Resonant atoms and molecules on the two-leg ladder at filling 2

Each site of the infinite two-leg ladder holds any number of atoms a and molecules b, with n = n_a + 2n_b. A site has 2 leg bonds and 1 rung bond.
H = −Σ_leg K_ij − Σ_rung K_ij + Σ u_i, with K_ij = a_i†a_j + ½b_i†b_j + h.c. and u = 20n(n − 1) + 20n_b − 5(b†a² + h.c.).
Bound e, the lowest energy per site at mean density ⟨n⟩ = 2.

Bounds and percentage ranges are rounded outwards (lower ends down, upper ends up). Gaps and other percentages come from the printed numbers.

Anderson's bound writes H as a sum of overlapping cluster Hamiltonians h, each at least its lowest level. A chemical potential handles the density: replacing u by v = u − 42n shifts e by −84. Each h conserves N = Σ n, so small N can be diagonalized (levels at or near the minimum are rounded down, to certified floors). For the tail of large N, h is bounded by a sum of one-site floors, since ±K_ij ≤ n_i + n_j, and b†a² + h.c. ≤ 4n_b + ¼n_a(n_a − 1) gives u ≥ −(75/4)n + (75/4)n².
A leg bond has h = −K₁₂ + (1/3)(v₁ + v₂). For N = 0…4 the lowest levels are 0, −15, −28.3, −31.372, −31.5742. For whole n the floor is 6.25n² − 21.25n ≥ 10n − 37.5 on each end, so h ≥ 10N − 75, which is at least −25 from N = 5 on.
A rung bond has the same h as a leg bond.
So e ≥ 84 − 31.5742 + 1/2 × (−31.5742) ≥ 36.638.

For the star of bonds around a site, let h be 0.82u − 46.1n at the centre, plus the mean of 0.12u − 5.1n − K over its 2 leg neighbours, plus 0.06u − 2.5n − 0.5K for its rung neighbour. For N = 0…11 the lowest levels are 0, −46.117, −61.351, −64.084, −66.689, −69.15, −69.715, −70.052, −70.1429, −68.497, −66.528, −64.219. For whole n the floor is 15.375n² − 62.975n ≥ 3n − 70.45 on the centre, 1.125n² − 4.175n ≥ 3n − 11.4 on each of 2 tips and 1.125n² − 4.125n ≥ 3n − 11.25 on one tip, so h ≥ 3N − 104.5, which is at least −68.5 from N = 12 on. The stars add up to H with u replaced by u − 53.7n, so e ≥ 107.4 − 70.1429 ≥ 37.257.

Trial states bound e from above. The best Gutzwiller product of one-site states that was found has n = 2. On-site energy 37.753 and hopping 0 give e ≤ 37.753. Products of clusters of 2 sites, holding all the rung bonds, give 37.625. A pair gas starts from n = 2 everywhere, each site in its lowest state, with energy 37.753. Exciting a bond to the normalized first-order correction to its two sites costs Δ = 39.39, with matrix element τ = 3.181 on leg and rung bonds. Let ψ be the square root of a distribution that excites disjoint bonds with weight y² each, y = 0.078. As ψ ≥ 0 and no off-diagonal element of H is positive, other hops can be dropped, and a bond that is excited with probability w adds at most w(Δ − 2τ/y). The monomer–dimer recursion gives w ≥ 0.005905. With 1 and 1/2 bonds per site that adds at most −0.373, so e ≤ 37.380. Matrix-product states of bond dimension 2, 4, 8 and 12 give 37.604, 37.411, 37.361 and 37.360.

In the table, a cluster's bonds first have equal weights within a class, each with its share of its ends. Then each u, n and bond gets its own weight. The chemical potential is optimized for every entry. Sectors up to the listed N (lower for a row's smaller clusters) are certified one by one, on symmetric states, which hold the lowest level by Perron–Frobenius. Gaps from the reweighted bounds to 37.360 are relative to T = 0.807, the size of the hopping energy in the matrix-product state.
clusters | sites | N ≤ | states in the largest sector | e ≥ (equal) | e ≥ (reweighted) | gap | seconds
bonds | 2, 2 | 18 | 195 | 36.638 | 36.638 | 89% | 0.3
pairs of adjacent bonds of one class + rung bonds | 3, 2 | 9 | 228 | 36.864 | 36.931 | 53% | 0.3
stars | 4 | 12 | 3630 | 37.154 | 37.257 | 13% | 1
4-rings | 4 | 12 | 1722 | 37.097 | 37.097 | 33% | 0.3

Once averaged over the lattice's symmetries, a state has the same ⟨n⟩, ⟨u⟩ and ⟨K⟩ throughout each class, and reweighting exploits that. The optimum of the equally weighted stars has these uncertified averages:
part | averages | its best share of the class's u or K
α: 1 site of degree 3 | ⟨n⟩ = 2.00, ⟨u⟩ = 38.66 | 0.82
β: 2 sites of degree 1 | ⟨n⟩ = 2.00, ⟨u⟩ = 38.12 | 0.12
γ: 1 site of degree 1 | ⟨n⟩ = 2.00, ⟨u⟩ = 38.12 | 0.06
2 leg bonds α–β | ⟨K⟩ = 0.82 | 1.00
1 rung bond α–γ | ⟨K⟩ = 0.82 | 1.00
After reweighting, ⟨u⟩ = 38.36 on sites, ⟨K⟩ = 0.74 on leg bonds and ⟨K⟩ = 0.74 on rung bonds. Leaving the weights of n or of u unoptimized gives 37.176 or 37.154. With all weights free, also making equivalent sites agree on every P(n) up to n = 5 gives 37.260. At the reweighted optimum (37.257) the 4-site cluster has N = 8, and P(n) ≈ <0.001, 0.016, 0.969, 0.015, <0.001, … on a site of degree 3, against <0.001, 0.011, 0.979, 0.010, <0.001, … in the matrix-product state. Thus 37.260 ≤ e ≤ 37.360, and the Gutzwiller bound is too high by 48% to 62% of T.

With the hopping scaled by s, using reweighted stars:
s | e ≥ | Gutzwiller e ≤
1/4 | 37.726 | 37.753
1/2 | 37.642 | 37.753
3/4 | 37.490 | 37.753
5/4 | 36.935 | 37.753
3/2 | 36.516 | 37.743
2 | 35.382 | 37.101
As e is concave in s, the true hopping energy at s = 1 is at least (36.516 − 37.36)/0.5 = −1.688 and at most (37.36 − 37.642)/0.5 = −0.564.